The Neumann gap of a polyomino of 22 squares

· · A · · · ·
· · B C D E ·
· · · F G H I
· J K L M N O
· P Q R · · ·
S T U V · · ·

With ∂ψ/∂n = 0 on the boundary of these 22 unit squares, the continuum −∇² has λ₁ = 0. Bound λ₂. How good are the upper bounds from its area and moments?

Bounds are rounded outwards (lower ones down, upper ones up). Widths and ratios come from the printed bounds.

Let m be the mean of ψ on a square. Over adjacent pairs, Σ(m − m′)² ≤ ∫|∇ψ|², and the variance within the squares is at most ∫|∇ψ|²/π². Adding the variances between and within them gives 1/λ₂ ≤ 1/a + 1/π², where a is the gap of the squares' graph Laplacian.

Dropping DG, EH, GM, HN, IO, PQ, QR, TU and UV leaves a tree. Join every pair of squares by its path. By Cauchy–Schwarz, 22/a is at most the largest total length of the paths through one link.

link | smaller side | sizes | each side's summed distances to it | total length
FL | ABCDEFGHI | 9, 13 | 17, 29 | 9×13 + 13×17 + 9×29 = 599
KL | JKPQSTU | 7, 15 | 13, 35 | 7×15 + 15×13 + 7×35 = 545
CF | ABCDE | 5, 17 | 6, 48 | 5×17 + 17×6 + 5×48 = 427
JK | JPST | 4, 18 | 6, 53 | 4×18 + 18×6 + 4×53 = 392
JP | PST | 3, 19 | 3, 71 | 3×19 + 19×3 + 3×71 = 327
FG | GHI | 3, 19 | 3, 53 | 3×19 + 19×3 + 3×53 = 273
LM | MNO | 3, 19 | 3, 49 | 3×19 + 19×3 + 3×49 = 261
PT | ST | 2, 20 | 1, 90 | 2×20 + 20×1 + 2×90 = 240
GH | HI | 2, 20 | 1, 72 | 2×20 + 20×1 + 2×72 = 204
BC | AB | 2, 20 | 1, 68 | 2×20 + 20×1 + 2×68 = 196
CD | DE | 2, 20 | 1, 68 | 2×20 + 20×1 + 2×68 = 196
MN | NO | 2, 20 | 1, 68 | 2×20 + 20×1 + 2×68 = 196
KQ | QU | 2, 20 | 1, 60 | 2×20 + 20×1 + 2×60 = 180
LR | RV | 2, 20 | 1, 52 | 2×20 + 20×1 + 2×52 = 164
ST | S | 1, 21 | 0, 110 | 21 + 110 = 131
HI | I | 1, 21 | 0, 92 | 21 + 92 = 113
AB | A | 1, 21 | 0, 88 | 21 + 88 = 109
DE | E | 1, 21 | 0, 88 | 21 + 88 = 109
NO | O | 1, 21 | 0, 88 | 21 + 88 = 109
QU | U | 1, 21 | 0, 80 | 21 + 80 = 101
RV | V | 1, 21 | 0, 72 | 21 + 72 = 93

So a ≥ 22/599 and λ₂ ≥ 0.0365. The full Laplacian has the diagonal (1, 2, 3, 3, 2, 3, 4, 4, 2, 2, 3, 4, 3, 3, 2, 3, 4, 3, 1, 3, 3, 2). With 0.122 taken off it, the pivots are 0.878, 0.739, 1.52, 2.22, 1.43, 1.97, 2.31, 2.23, 1.43, 1.88, 2.35, 2.55, 1.31, 0.380, −6.47, 2.22, 2.74, 2.36, 0.878, 1.15, 1.12, 0.0092. Only O's is negative, so a > 0.122 and λ₂ ≥ 0.120. From above, try a bilinear ψ with these corner values:

  ·   · −16 −16   ·   ·   ·   ·
  ·   · −15 −14 −12 −13 −13   ·
  ·   · −14 −11 −10 −12 −13 −14
  ·  15  13   2  −5 −10 −13 −14
  ·  16  14   9   2  −9 −13 −14
 22  20  17  14  12   ·   ·   ·
 22  21  18  16  15   ·   ·   ·

Summed from A to V, ∫|∇ψ|² = (16 + 52 + 52 + 28 + 4 + 604 + 156 + 34 + 6 + 30 + 516 + 588 + 516 + 76 + 6 + 112 + 196 + 484 + 16 + 60 + 52 + 52)/6 = 1828/3, ∫ψ² = (8380 + 6586 + 4996 + 4984 + 5854 + 1582 + 3156 + 5200 + 6564 + 7584 + 3498 + 438 + 1338 + 4594 + 6564 + 10156 + 6658 + 3316 + 16264 + 13026 + 9532 + 7336)/36 = 68803/18 and ∫ψ = 1/4. Without its mean, ψ gives λ₂ ≤ 0.160. On triangles of diameter h, Crouzeix–Raviart elements with Liu's correction, and conforming linear ones, give these lower and upper bounds:

h | edges | lower | upper | width/upper | time
1 | 146 | 0.130 | 0.162 | 20% | 8 ms
1/2 | 556 | 0.139 | 0.152 | 8.6% | 20 ms
1/4 | 2168 | 0.1432 | 0.1480 | 3.2% | 40 ms
1/8 | 8560 | 0.1446 | 0.1466 | 1.4% | 0.3 s (also bounding λ₃ to λ₆)

From the picture's lower left corner, the centroid is (39/11, 59/22), the variances of x and y are 1003/363 and 3241/1452, and their covariance is 120/121. So 4x + 3y, less its mean, gives λ₂ ≤ 0.284, which is 1.9 times the table's 0.1466. The disc of equal area (Szegő–Weinberger) gives 1.8412²π/22 ≤ 0.485, or 3.3 times.